Lower bounds from spin-reflection positivity for an acyclic C₁₁H₁₃ non-Kekulé triradical in the Hubbard model

The molecule is C₁₁H₁₃, with the SMILES [CH2]C=C(C=C)C([CH2])=CC([CH2])=C. Its 11 carbons, numbered in that order, have one π orbital each, and the 10 bonds are 1–2–3–4–5, 6–7, 8–9–10, 3–6, 6–8 and 9–11. The Hamiltonian is H = −t Σ hᵢⱼ + U Σ nᵢ↑nᵢ↓, where hᵢⱼ = Σσ (c†ᵢσ cⱼσ + h.c.) hops along a bond. Here t = 1 and U = 1, so energies are in units of t.

E(M) is the lowest energy of this finite lattice model with 11 π electrons and Sᶻ = M, that is, with total spin at least M. We certify these energies and the spin gap.

Bounds are rounded outwards (lower ones down, upper ones up), unless marked ≈. Differences and percentages come from the printed numbers, and errors marked < are rounded up.

Atoms 1, 3, 5, 7, 8, 10 and 11 form one sublattice, against four in the other, and we start from half the difference, M = 3/2. Exchange particles and holes for the down spins, with a sign on one sublattice. A state becomes a 330×330 matrix W, indexed by the occupations a of seven up electrons and b of seven down holes. H acts as L(W) = TW + WT + D∘W, where T is the spinless hopping, ∘ multiplies entries, and D(a, b) = 7 − a·b. The cross term is minus a Gram matrix.

Replacing a Hermitian W by |W| can't raise that term and changes no other, so some lowest state has W₀ ⪰ 0 (Lieb). If W ≻ 0 and L(W) ⪰ eW, then E(3/2) tr(W₀W) = tr(W₀L(W)) ≥ e tr(W₀W). This matrix form of Barta's bound needs only 330×330 factorizations for 108,900 amplitudes. The Hückel levels are ±2.175, ±1.732, ±1.126, ±1 and 0 (three times). W = 1 has L(W) = 2T, so the lowest seven give e ≈ 2×(−6.033) = −12.066. The best determinant found gives −9.71596 and a converged Lanczos vector −9.87082. Errors below are measured from the latter, as shares of the correlation energy between the two, 0.15486.

The matrix exp(−βT) is a projected spin-density-wave state, and multiplying its entries by exp(−gD), a Gutzwiller factor, keeps it positive. With tr W² = 1 and δ = 10⁻⁷ added to the diagonal, the largest e and the Rayleigh quotient bracket E(3/2) (a dash is below −100):

β | g = 0 | g = 0.05 | g = 0.1 | g = 0.2 | g = 0.3
0.3 | [−10.85, −5.1] | [−10.9, −4.9] | [−11.0, −4.7] | [−11.0, −4.3] | [−11.1, −4.0]
0.5 | [−10.44, −7.0] | [−10.49, −6.8] | [−10.53, −6.7] | [−10.61, −6.3] | [−10.70, −5.9]
0.7 | [−10.25, −8.1] | [−10.25, −8.0] | [−10.29, −7.9] | [−10.37, −7.6] | [−10.46, −7.2]
1.5 | [–, −9.47] | [−32, −9.50] | [−15.0, −9.50] | [−10.02, −9.45] | [−10.09, −9.31]
3 | [–, −9.68] | [−51, −9.75] | [−25, −9.808] | [−16.0, −9.841] | [−14.7, −9.788]
10 | [–, −9.67] | [–, −9.74] | [–, −9.801] | [−85, −9.844] | [−73, −9.802]

The best lower bound here, at β = 1.5 and g = 0.2, errs by 96%, and the best upper bound, at β = 10 and g = 0.2, by 17%. The latter state's own lower bound is worse than that of W = 1. Lanczos vectors grown from W = 1 needn't be positive, so δ is tuned for their lower bounds.

steps | least eigenvalue of W | δ | E(3/2) ≥ | error | E(3/2) ≤ | error
4 | −0.05 | 0.1 | −10.70 | 535% | −7.660 | >1000%
8 | −0.02 | 0.1 | −10.11 | 154% | −9.662 | 135%
12 | −0.005 | 0.1 | −10.08 | 135% | −9.8683 | 1.6%
16 | −2×10⁻⁴ | 0.003 | −9.99 | 77% | −9.87076 | 0.039%
24 | −3×10⁻⁶ | 3×10⁻⁴ | −10.03 | 103% | −9.87082 | <0.007%

After 63 Lanczos steps, W's eigenvalues begin 0.980, 0.103, 0.093, 0.071 and 0.061, and 24 of the 330 are below 10⁻⁷. With δ = 10⁻⁹ it proves −9.87083 ≤ E(3/2) ≤ −9.87082, in 0.8 s. Other sectors go the same way.

M | size of W | free electrons | E(M) ≥ | E(M) ≤ | E(M) − E(M − 1)
1/2 | 462 | −12.066 | −9.8709 | −9.8708 | –
3/2 | 330 | −12.066 | −9.8709 | −9.8708 | [−0.0001, 0.0001]
5/2 | 165 | −10.066 | −8.2345 | −8.2344 | [1.6363, 1.6365]
7/2 | 55 | −7.814 | −6.4290 | −6.4289 | [1.8054, 1.8056]
9/2 | 11 | −4.350 | −3.5656 | −3.5655 | [2.8633, 2.8635]
11/2 | 1 | 0.000 | 0.0000 | 0.0000 | [3.5655, 3.5656]

So E(3/2) belongs to a quartet, no state lies more than 0.0001 below it, and the lowest state of higher spin is 1.6363 to 1.6365 above it, against 2.000 for free electrons.